Where Temple's bound loses for ¹Σ⁺, ³Σ⁺ and ³Π in NHe⁷⁺ at R = 1.5 bohr

Two electrons move in the continuum around fixed nuclei: N and He are a distance R apart, where R = 1.5. In atomic units Ĥ = h₁ + h₂ + 1/r₁₂, with h = −∇²/2 − 7/r_N − 2/r_He. Energies omit the nuclear repulsion, 14/1.5 ≈ 9.333. The point group is C∞v, of whose rotations about the z axis only multiples of 45° are used to sort the states. In each of the sectors ¹Σ⁺ (totally symmetric), ³Σ⁺ and ³Π (transforming like x), the levels are E₀ ≤ E₁ ≤ …, with each multiplet counted once. How is a trial function's residual spread over kinetic energy, and what does weighting it gain?

Bounds are rounded outwards (lower ones and ρ down, upper ones up), and gaps and percentages come from the printed numbers. Gaps, w and w·m are rounded up, and shares of ‖r‖² down.

Certified lower bounds on the levels of h include −25.839 (1σ), −8.096 (2σ), −7.406 (1π), −7.152 (3σ), −5.829 (4σ), −4.229 (2π) and −3.591 (3π). Their sums bound the levels of Ĥ, as the repulsion is positive. Bazley's projection, 1/r₁₂ ≥ (Q r₁₂ Q)⁻¹ with Q spanned by the pairs of 28 orbitals, restores part of it:

sector | some low configurations without repulsion | Bazley's E₀ ≥ | Bazley's E₁ ≥
¹Σ⁺ | (1σ)² −51.678, 1σ 2σ −33.935, 1σ 3σ −32.991 | −47.754 | −32.600
³Σ⁺ | 1σ 2σ −33.935, 1σ 3σ −32.991, 1σ 4σ −31.668 | −32.709 | −31.612
³Π | 1σ 1π −33.245, 1σ 2π −30.068, 1σ 3π −29.430 | −31.743 | −29.302

For a normalized ψ of K symmetrized correlated Gaussians, λ = ⟨Ĥ⟩ is an upper bound and r = (Ĥ − λ)ψ is the residual. If λ < ρ ≤ E₁, then (Ĥ − E₀)(Ĥ − ρ) ≥ 0, which gives Temple's E₀ ≥ λ − ‖r‖²/(ρ − λ). Even with half its kinetic energy, h is certified to stay above −54. So with T the electrons' kinetic energy and any s > 0, Ĥ + c ≥ (T + s)/2 for c = 108 + s/2. Dividing the product by Ĥ + c discounts the residual's short wavelengths, and gives the weighted bound E₀ ≥ λ − μ(ρ + c)/(ρ − λ) for a certified μ ≥ 2⟨r|(T + s)⁻¹|r⟩. Both norms are rounded up far enough to cover the rounding of λ.

Both norms come from m(t) = ⟨r|exp(−tT)|r⟩, in which kinetic energies above about 1/t are damped: ‖r‖² = m(0), and μ must be at least 2∫exp(−st)m(t)dt over t > 0. That integrand is convex, so trapezoids overestimate it, and any μ ≥ Σ w·m will do. The weight w is exp(−st) times the lengths of the intervals beside t, with 2/s for the unbounded one. Each sector's first table has m for several bases, and that sum for the largest, all rounded up. Its second compares some smaller bases' gaps with their error, estimated by the height δ of their λ above the best one.

¹Σ⁺ has ρ = −32.6, s = 20 and c = 118:

t | m, K = 4 | m, K = 16 | m, K = 64 | w | w·m
0 | 810 | 105 | 16.5 | 5.00×10⁻⁸ | 8.25×10⁻⁷
5×10⁻⁸ | not computed | not computed | 3.55 | 2.00×10⁻⁷ | 7.10×10⁻⁷
2×10⁻⁷ | not computed | not computed | 0.829 | 9.50×10⁻⁷ | 7.88×10⁻⁷
1×10⁻⁶ | not computed | not computed | 0.155 | 4.80×10⁻⁶ | 7.44×10⁻⁷
5×10⁻⁶ | not computed | 13.8 | 0.0345 | 1.90×10⁻⁵ | 6.56×10⁻⁷
2×10⁻⁵ | not computed | 5.68 | 0.0105 | 9.50×10⁻⁵ | 9.98×10⁻⁷
0.0001 | 283 | 1.82 | 0.00252 | 0.000480 | 1.21×10⁻⁶
0.0005 | 70.0 | 0.390 | 0.000498 | 0.00189 | 9.42×10⁻⁷
0.002 | 15.5 | 0.0787 | 0.000113 | 0.00913 | 1.04×10⁻⁶
0.01 | 2.47 | 0.0124 | 1.98×10⁻⁵ | 0.0393 | 7.79×10⁻⁷
0.05 | 0.172 | 0.00174 | 2.44×10⁻⁶ | 0.0516 | 1.26×10⁻⁷

The sum is at most 8.82×10⁻⁶. With μ = 8.82×10⁻⁶ and λ = −47.4500424 the gap is 8.82×10⁻⁶·85.4/14.8500424 ≤ 0.0000508, against Temple's 16.5/14.8500424 ≤ 1.12. So E₀ ∈ [−47.4500932, −47.4500424].

K | λ | δ | ‖r‖² | μ | Temple gap/δ | weighted gap/δ
1 | −43.022 | 4.43 | 1360 | 8.61 | 29 | 16
2 | −46.418 | 1.03 | 1190 | 2.31 | 84 | 14
4 | −47.201 | 0.249 | 810 | 0.601 | 223 | 14
8 | −47.429 | 0.0210 | 270 | 0.0540 | 867 | 15
16 | −47.4485 | 0.00154 | 105 | 0.00423 | 4592 | 16

³Σ⁺ has ρ = −31.62, s = 20 and c = 118:

t | m, K = 16 | m, K = 64 | m, K = 256 | w | w·m
0 | 190 | 30.1 | 10.7 | 5.00×10⁻⁸ | 5.35×10⁻⁷
5×10⁻⁸ | not computed | not computed | 2.79 | 2.00×10⁻⁷ | 5.58×10⁻⁷
2×10⁻⁷ | not computed | not computed | 0.616 | 9.50×10⁻⁷ | 5.86×10⁻⁷
1×10⁻⁶ | not computed | 5.50 | 0.0774 | 4.80×10⁻⁶ | 3.72×10⁻⁷
5×10⁻⁶ | not computed | 2.26 | 0.0214 | 1.90×10⁻⁵ | 4.07×10⁻⁷
2×10⁻⁵ | 51.5 | 0.746 | 0.00844 | 9.50×10⁻⁵ | 8.02×10⁻⁷
0.0001 | 17.1 | 0.196 | 0.00310 | 0.000480 | 1.49×10⁻⁶
0.0005 | 6.05 | 0.0561 | 0.00108 | 0.00189 | 2.05×10⁻⁶
0.002 | 1.82 | 0.0150 | 0.000362 | 0.00913 | 3.31×10⁻⁶
0.01 | 0.320 | 0.00255 | 6.28×10⁻⁵ | 0.0393 | 2.47×10⁻⁶
0.05 | 0.0430 | 0.000370 | 7.03×10⁻⁶ | 0.0516 | 3.63×10⁻⁷

The sum is at most 1.30×10⁻⁵. With μ = 1.30×10⁻⁵ and λ = −32.69545 the gap is 1.30×10⁻⁵·86.38/1.07545 ≤ 0.00105, against Temple's 10.7/1.07545 ≤ 9.95. So E₀ ∈ [−32.69650, −32.69545].

K | λ | δ | ‖r‖² | μ | Temple gap/δ | weighted gap/δ
2 | −31.707 | 0.988 | 718 | 1.69 | 8353 | 1698
4 | −32.348 | 0.347 | 337 | 0.227 | 1334 | 78
8 | −32.542 | 0.153 | 333 | 0.237 | 2361 | 145
16 | −32.662 | 0.0335 | 190 | 0.0599 | 5443 | 148

³Π has ρ = −29.302, s = 20 and c = 118 (its Gaussians also reach ³Φ, which Bazley's bound puts above −29.139):

t | m, K = 8 | m, K = 32 | m, K = 128 | w | w·m
0 | 272 | 40.5 | 15.5 | 2.00×10⁻⁷ | 3.10×10⁻⁶
2×10⁻⁷ | not computed | not computed | 2.36 | 1.00×10⁻⁶ | 2.36×10⁻⁶
1×10⁻⁶ | not computed | 9.35 | 0.258 | 4.80×10⁻⁶ | 1.24×10⁻⁶
5×10⁻⁶ | not computed | 2.23 | 0.0751 | 1.90×10⁻⁵ | 1.43×10⁻⁶
2×10⁻⁵ | 117 | 0.787 | 0.0347 | 9.50×10⁻⁵ | 3.30×10⁻⁶
0.0001 | 36.3 | 0.264 | 0.0146 | 0.000480 | 7.01×10⁻⁶
0.0005 | 6.65 | 0.0683 | 0.00473 | 0.00189 | 8.94×10⁻⁶
0.002 | 1.86 | 0.0221 | 0.00134 | 0.00913 | 1.23×10⁻⁵
0.01 | 0.389 | 0.00451 | 0.000234 | 0.0393 | 9.20×10⁻⁶
0.05 | 0.0554 | 0.000846 | 3.31×10⁻⁵ | 0.0516 | 1.71×10⁻⁶

The sum is at most 5.06×10⁻⁵. With μ = 5.06×10⁻⁵ and λ = −31.72431 the gap is 5.06×10⁻⁵·88.698/2.42231 ≤ 0.00186, against Temple's 15.5/2.42231 ≤ 6.40. So E₀ ∈ [−31.72617, −31.72431].

K | λ | δ | ‖r‖² | μ | Temple gap/δ | weighted gap/δ
2 | −30.673 | 1.05 | 676 | 1.74 | 470 | 107
4 | −31.456 | 0.268 | 490 | 0.505 | 849 | 78
8 | −31.685 | 0.0393 | 272 | 0.0820 | 2904 | 78

At most 2.72 m(t) of ‖r‖² can lie at kinetic energies T < 1/t, so the rest lies higher. That share is shown for the largest basis, using a lower bound on its ‖r‖². The table also gives the factors by which the error and the two norms fall as K grows, and the enclosure's width relative to the ionization energy (the ion's ground energy, from a separate trial function, less this level's upper bound: −25.834 + 47.450 = 21.616 for ¹Σ⁺, −25.834 + 32.695 = 6.861 for ³Σ⁺, −25.834 + 31.724 = 5.890 for ³Π).

sector | share of ‖r‖² | K | δ falls by | μ by | ‖r‖² by | width | seconds for the largest basis
¹Σ⁺ | 1 − 2.72·0.829/16.4 ≥ 86% at T > 5000000 | 4 → 16 | 162 | 142 | 7.7 | 0.00024% | 2.2
³Σ⁺ | 1 − 2.72·0.616/10.6 ≥ 84% at T > 5000000 | 4 → 16 | 10 | 3.8 | 1.8 | 0.015% | 21
³Π | 1 − 2.72·0.258/15.3 ≥ 95% at T > 1000000 | 2 → 8 | 27 | 21 | 2.5 | 0.032% | 7.3